Bounds on the lowest ²Σ⁺ and ⁴Σ⁺ levels of BeHeH⁴⁺ (line, R = 2 bohr)

Three electrons move in the continuum around fixed nuclei: Be, H and He lie on a line in that order, with spacing R, where R = 2. In atomic units Ĥ = h₁ + h₂ + h₃ + 1/r₁₂ + 1/r₁₃ + 1/r₂₃, with h = −∇²/2 − 4/r_Be − 1/r_H − 2/r_He. Energies omit the nuclear repulsion, 2/2 + 4/2 + 8/4 = 5. The point group is C∞v, of whose rotations about the z axis only multiples of 45° are used to sort the states. In each of the sectors ²Σ⁺ (totally symmetric) and ⁴Σ⁺, the levels are E₀ ≤ E₁ ≤ …, with each multiplet counted once. Enclose E₀.

Bounds are rounded outwards (lower ones and ρ down, upper ones up). Percentage gaps come from the printed numbers.

The simplest bound unites the centres. With the hydrogen-like g_A = −∇²/2 − 7/r_A, h = (4/7)g_Be + (1/7)g_H + (2/7)g_He, so dropping the repulsion and filling each g's shells gives at least −55.125 for doublets (1s² 2s) and −36.75 for quartets (1s 2s 2p). The states of h below −1.07 are counted by the eigenvalues above 1 of its Birman–Schwinger kernel. Expanding that in 1950 Sturmians, with a bound on the rest, shows that eigenvalue number 32 is at most 0.975, so there are only 31: 11×σ + 6×π + 3×δ + φ. Gaussian orbitals |i⟩ approximate those, and 2×π + 5×σ more allow for correlation. Bounds on their residuals prove h ≥ Σ eᵢ|i⟩⟨i| − 1.07(1 − P), where P projects on all 40. These are the main ones used below, with their radius about the centre of charge, their mean inverse distance from each kind of centre (which shows where they sit) and their e:

orbital | √⟨r²⟩ | ⟨1/r_Be⟩ | ⟨1/r_H⟩ | ⟨1/r_He⟩ | e
1σ | 1.49 | 4.00 | 0.50 | 0.25 | −9.015
2σ | 2.01 | 0.47 | 0.87 | 1.19 | −3.629
3σ | 1.99 | 0.62 | 0.76 | 1.13 | −3.414
1π | 1.83 | 1.00 | 0.49 | 0.26 | −2.973
4σ | 2.4 | 1.04 | 0.37 | 0.21 | −2.786
5σ | 1.7 | 0.71 | 0.98 | 0.61 | −2.490
1δ | 2.6 | 0.48 | 0.41 | 0.26 | −1.741
1φ | 3.6 | 0.31 | 0.31 | 0.24 | −1.180

Without repulsion a configuration has its bare energy, the sum of its e. Bazley's projection restores part of the repulsion: by Cauchy–Schwarz, 1/r₁₂ is at least the operator that is (Q r₁₂ Q)⁻¹ on a set Q of orbital pairs and 0 elsewhere. One use of it is to split Ĥ into pairs, as half the sum of hᵢ + hⱼ + 2/rᵢⱼ. Each term is then above −12.049 (³Σ⁺) as a triplet and −13.943 (¹Σ⁺) as a singlet. That gives (3/4)(−12.049 − 13.943) ≥ −19.494 for doublets, which have on average 3/2 pairs of each kind, and (3/2)(−12.049) ≥ −18.074 for quartets, whose three pairs are all triplets. With the three projected repulsions kept together, a state with an electron outside P is only known to lie above the other two electrons' bound plus that electron's −1.07. That is a ceiling on the bounds, at −15.900 − 1.07 = −16.970 for doublets and −12.320 − 1.07 = −13.390 for quartets. With all pairs in Q, the sectors with the lowest bounds are:

sector | lowest configuration | bare | configurations | E₀ ≥
²Σ⁺ | (1σ)² 2σ | −9.015 − 9.015 − 3.629 = −21.659 | 2787 | −18.934
²Π | (1σ)² 1π | −9.015 − 9.015 − 2.973 = −21.003 | 3674 | −17.449
²Δ | (1σ)² 1δ | −9.015 − 9.015 − 1.741 = −19.771 | 2585 | ceiling
²Φ | (1σ)² 1φ | −9.015 − 9.015 − 1.180 = −19.210 | 1651 | ceiling
⁴Σ⁺ | 1σ 2σ 3σ | −9.015 − 3.629 − 3.414 = −16.058 | 1164 | −14.739
⁴Π | 1σ 2σ 1π | −9.015 − 3.629 − 2.973 = −15.617 | 1730 | −14.201
⁴Σ⁻ | 1σ (1π)² | −9.015 − 2.973 − 2.973 = −14.961 | 796 | ceiling
⁴Δ | 1σ 2σ 1δ | −9.015 − 3.629 − 1.741 = −14.385 | 1189 | ceiling
⁴Φ | 1σ 2σ 1φ | −9.015 − 3.629 − 1.180 = −13.824 | 757 | ceiling

The next bare energies in ²Σ⁺ are (1σ)² 3σ at −21.444, (1σ)² 4σ at −20.816 and (1σ)² 5σ at −20.520. The next bare energies in ⁴Σ⁺ are 1σ 2σ 4σ at −15.430, 1σ 3σ 4σ at −15.215 and 1σ 2σ 5σ at −15.134. With Q limited to pairs of the lowest orbitals (22 s in all), the ceiling and the first two levels' bounds are:

orbitals | ²Σ⁺ ceiling | E₀ ≥ | E₁ ≥ | ⁴Σ⁺ ceiling | E₀ ≥ | E₁ ≥
2 | −17.268 | −19.613 | −19.143 | −13.500 | −15.718 | −15.217
3 | −17.256 | −19.224 | −18.973 | −13.393 | −15.110 | −14.846
5 | −17.252 | −19.221 | −18.969 | −13.393 | −15.110 | −14.846
7 | −17.209 | −19.176 | −18.431 | −13.392 | −14.780 | −14.180
12 | −17.205 | −19.172 | −18.421 | −13.392 | −14.776 | −14.176
18 | −17.196 | −19.161 | −18.408 | −13.391 | −14.770 | −14.160
31 | −17.187 | −19.152 | −18.397 | −13.391 | −14.762 | −14.157
36 | −17.135 | −19.100 | −18.337 | −13.391 | −14.753 | −14.148
40 | −16.970 | −18.934 | −18.162 | −13.390 | −14.739 | −14.119

For a normalized ψ of K symmetrized correlated Gaussians, λ = ⟨Ĥ⟩ is an upper bound and r = (Ĥ − λ)ψ is the residual. If λ < ρ ≤ E₁, then (Ĥ − E₀)(Ĥ − ρ) ≥ 0, which gives Temple's E₀ ≥ λ − ‖r‖²/(ρ − λ). Even with half its kinetic energy, h is certified to stay above −19.7. So with T the electrons' kinetic energy and any s > 0, Ĥ + c ≥ (T + s)/2 for c = 59.1 + s/2. Dividing the product by Ĥ + c discounts the residual's short wavelengths, and gives the weighted bound E₀ ≥ λ − μ(ρ + c)/(ρ − λ) for a certified μ ≥ 2⟨r|(T + s)⁻¹|r⟩. Both norms are rounded up far enough to cover the rounding of λ.

²Σ⁺ has ρ = −18.162, s = 20 and c = 69.1:

K | λ | ‖r‖² | μ | Temple's bound | weighted bound | seconds
4 | −18.446 | 87.7 | 0.347 | −327.3 | −80.684 | 0.1
8 | −18.611 | 65.9 | 0.125 | −165.4 | −32.792 | 0.3
16 | −18.666 | 41.2 | 0.0416 | −100.5 | −22.871 | 0.5
32 | −18.685 | 21.8 | 0.00958 | −60.4 | −19.619 | 1.6
64 | −18.689 | 10.6 | 0.00193 | −38.9 | −18.876 | 5.5
128 | −18.6904 | 4.49 | 0.000304 | −27.19 | −18.7198 | 22
256 | −18.69060 | 2.69 | 4.61×10⁻⁵ | −23.78 | −18.69505 | 87

In the last row ρ − λ = 0.52860, so the weighted bound subtracts 4.61×10⁻⁵·50.938/0.52860 ≤ 0.00445.

⁴Σ⁺ has ρ = −14.119, s = 20 and c = 69.1:

K | λ | ‖r‖² | μ | Temple's bound | weighted bound | seconds
4 | −14.477 | 58.1 | 0.240 | −176.8 | −51.336 | 0.1
8 | −14.607 | 39.6 | 0.0899 | −95.8 | −24.736 | 0.3
16 | −14.667 | 27.0 | 0.0477 | −64.0 | −19.453 | 0.6
32 | −14.697 | 16.3 | 0.0179 | −42.9 | −16.400 | 1.6
64 | −14.707 | 11.6 | 0.00532 | −34.5 | −15.205 | 6.2
128 | −14.709 | 5.76 | 0.00132 | −24.48 | −14.833 | 22
256 | −14.7104 | 3.01 | 0.000240 | −19.81 | −14.7328 | 86

In the last row ρ − λ = 0.5914, so the weighted bound subtracts 0.000240·54.981/0.5914 ≤ 0.0224.

Here are the lower bounds together. In brackets is each one's gap to the best upper bound, relative to the ionization energy (the ion's ground energy, from a separate trial function, less this level's upper bound: −15.660 + 18.690 = 3.030 for ²Σ⁺) and the mean electron repulsion (1.289 for ⁴Σ⁺).

method | ²Σ⁺ | ⁴Σ⁺
united centres | −55.125 (1202%) | −36.75 (1710%)
bare | −21.659 (98%) | −16.058 (105%)
pairs | −19.494 (27%) | −18.074 (261%)
Bazley, 40 orbitals | −18.934 (8.0%) | −14.739 (2.2%)
Temple | −23.78 (168%) | −19.81 (396%)
weighted | −18.69505 (0.15%) | −14.7328 (1.7%)
E₀ ∈ | [−18.69505, −18.69060] | [−14.7328, −14.7104]

⁴Σ⁺ − ²Σ⁺ is in [3.95780, 3.98465], and the first row whose bound on ⁴Σ⁺ proves that order is "bare". Adding 5 for the centres puts ²Σ⁺ above −13.696, at least 1.901 above separated ground-state Be²⁺ + He⁺ + H⁺ (at most −(4 − 5/16)² − 2 ≤ −15.597, by a screened 1s² trial function). Adding 5 for the centres puts ⁴Σ⁺ above −9.733, at least 0.767 above separated ground-state Be³⁺ + He⁺ + H (−8 − 2 − 1/2 = −10.5). The lowest doublet is ²Σ⁺, as the same methods give ²Π ≥ −17.449 and at least −16.970 in every other sector. The lowest quartet is ⁴Σ⁺, as the same methods give ⁴Π ≥ −14.201 and at least −13.390 in every other sector. The last trial functions have these means, which are not bounds (Σ runs over the electrons or their pairs, and equivalent centres are averaged):

state | kinetic energy | r₁₂ | Σ1/rᵢⱼ | Σ1/r_Be | Σ1/r_H | Σ1/r_He
²Σ⁺ | 15.540 | 2.81 | 2.721 | 7.637 | 1.572 | 2.415
⁴Σ⁺ | 11.287 | 2.88 | 1.289 | 4.960 | 2.149 | 2.649